Is there a gap in a qutrit chain with the moves 11 ↔ 20 and 12 ↔ 21?

Each site of an infinite chain has the states |0⟩, |1⟩, |2⟩, and H = Σhᵢ, where hᵢ acts on 2 consecutive sites as 2P₁ + 3P₂ + P₃, with orthogonal projectors on
P₁: |11⟩ − 2|20⟩
P₂: |12⟩ + 3|21⟩
P₃: the span of |02⟩, |10⟩
Bound Δ, the infimum of the positive spectrum over all finite defects and domain walls between zero-energy states.

All bounds are rounded outwards (lower ones down, upper ones up). The percentage width comes from the printed bounds, as does the percentage after “at least”, which is rounded down.

The moves conserve the count N(1) + 2N(2). Up to period 3, the repeating patterns on which no term acts are 0 and 2.

Upper bounds. H maps a finite defect in such patterns only to other shapes and positions of it, and any positive level among these is at least Δ (z is the Bloch phase per step, tried at ±1). A search of hundreds of defects for low levels gave these examples:
- …222 1 222… only hops, in steps of 1. On it 10H = 30 + 9z + 9z⁻¹. At z = −1 this is 6/5.
- …000 222… cannot move. On it H = 1.
- …000 12 000…, …000 21 000…, …000 111 000… and …000 201 000… form a closed class, which stays in place. On it 10H = [[19,9,−8,0], [9,47,0,0], [−8,0,18,−8], [0,0,−8,36]]. Here the lowest level is at most 0.8277, a root of 125x⁴ − 1500x³ + 6120x² − 9635x + 4574.
- …000 1 222… reaches more than 1000 shapes. Keeping 3, 10, 40, 200, 1000 of them, always adding the narrowest neighbour (widths up to 3, 10, 40, 200, 1000), and minimizing ⟨H²⟩/⟨H⟩, which ignores zero modes, gives Δ ≤ 0.110, 0.081082, 0.081082, 0.081082, 0.081082.

On 3 sites, h₁+h₂ splits the strings on which it acts into connected classes:
002 (and 4 more with this spectrum): 1
011 020: [[2,−4], [−4,13]]/5, characteristic polynomial 5x² − 15x + 2, eigenvalues (15 − √185)/10, (15 + √185)/10
012 021: [[3,9], [9,37]]/10, characteristic polynomial 10x² − 40x + 3, eigenvalues (20 − √370)/10, (20 + √370)/10
102: 2
110 200: [[7,−4], [−4,8]]/5, characteristic polynomial 5x² − 15x + 8, eigenvalues (15 − √65)/10, (15 + √65)/10
111 120 201 210: [[8,−8,−8,0], [−8,19,0,9], [−8,0,16,0], [0,9,0,37]]/10, characteristic polynomial 250x⁴ − 2000x³ + 4915x² − 3780x + 48, eigenvalues 0.0129, 1.56, 2.32, 4.11
112 121 202 211 220: [[7,9,−8,0,0], [9,30,0,9,0], [−8,0,26,0,0], [0,9,0,31,−8], [0,0,0,−8,16]]/10, eigenvalues 0.125, 1.20, 2.49, 2.98, …
122 212 221: [[3,9,0], [9,30,9], [0,9,27]]/10, eigenvalues 0, 21/10, 39/10

Lower bounds. Let εₘ be the least nonzero level of m consecutive terms with open ends. Terms more than 1 apart commute, so their products are ≥ 0, and ‖h‖ ≤ 3. Squaring the block and adding its translates, as Knabe did, then gives Δ ≥ (mεₘ − 3)/(m − 1), which no length below makes positive. More flexibly, a semidefinite program makes Σᵢⱼhᵢhⱼ/(m − |i − j|) − γΣhᵢ/m + Y⊗1 − 1⊗Y ≥ 0 on the block, where Y acts on the excited states of m − 1 terms, within each class of strings that they connect. Over all translates Y cancels and only distant products are missing, so H² ≥ γH and Δ ≥ γ.
m | largest matrix | εₘ ≥ | in the class of | unknowns in Y | γ | seconds
2 | 5 | 0.0129 | 111 | 4 | fails (≈ −1.1) | 0.03
3 | 12 | 0.0476 | 1111 | 43 | fails (≈ −0.0016) | 0.07
4 | 30 | 0.0764 | 00012 | 251 | 0.0796 | 0.5
5 | 76 | 0.0764 | 000012 | 1551 | 0.080998 | 2
6 | 196 | 0.0764 | 0000012 | – | not run | 0.4

What mattered at m = 5. Each version of that inequality is limited by a worst block state (uncertified), whose products at distance 0, 1, … add up to about the best γ, in units of its energy. With Y = 0 it has ≈0, ≈0, ≈0, 72, 28% of its energy on successive terms, whereas Y forces equal shares.
version | % of its energy in the leading parts of h | products by distance | γ
Y = 0 | P₃: 72, P₂: 28 | 1.562, −1.847, ≈0, ≈0, ≈0 | none
no products beyond distance 1 | P₃: 64, P₁: 35, P₂: 1 | 1.379, −1.728 | none
full | P₃: 73, P₂: 27, the rest: <1 | 1.5404, −1.4915, 0.0303, 0.0017, 0.0001 | 0.080998

So 0.080998 ≤ Δ ≤ 0.081082, a width of 0.10% of the upper bound. The level ε₆ ≤ 0.0765, with ≈0, ≈0, ≈0, ≈0, 76, 24% of its energy on successive terms, lies at least 5.5% below Δ: the ends put it inside the bulk gap.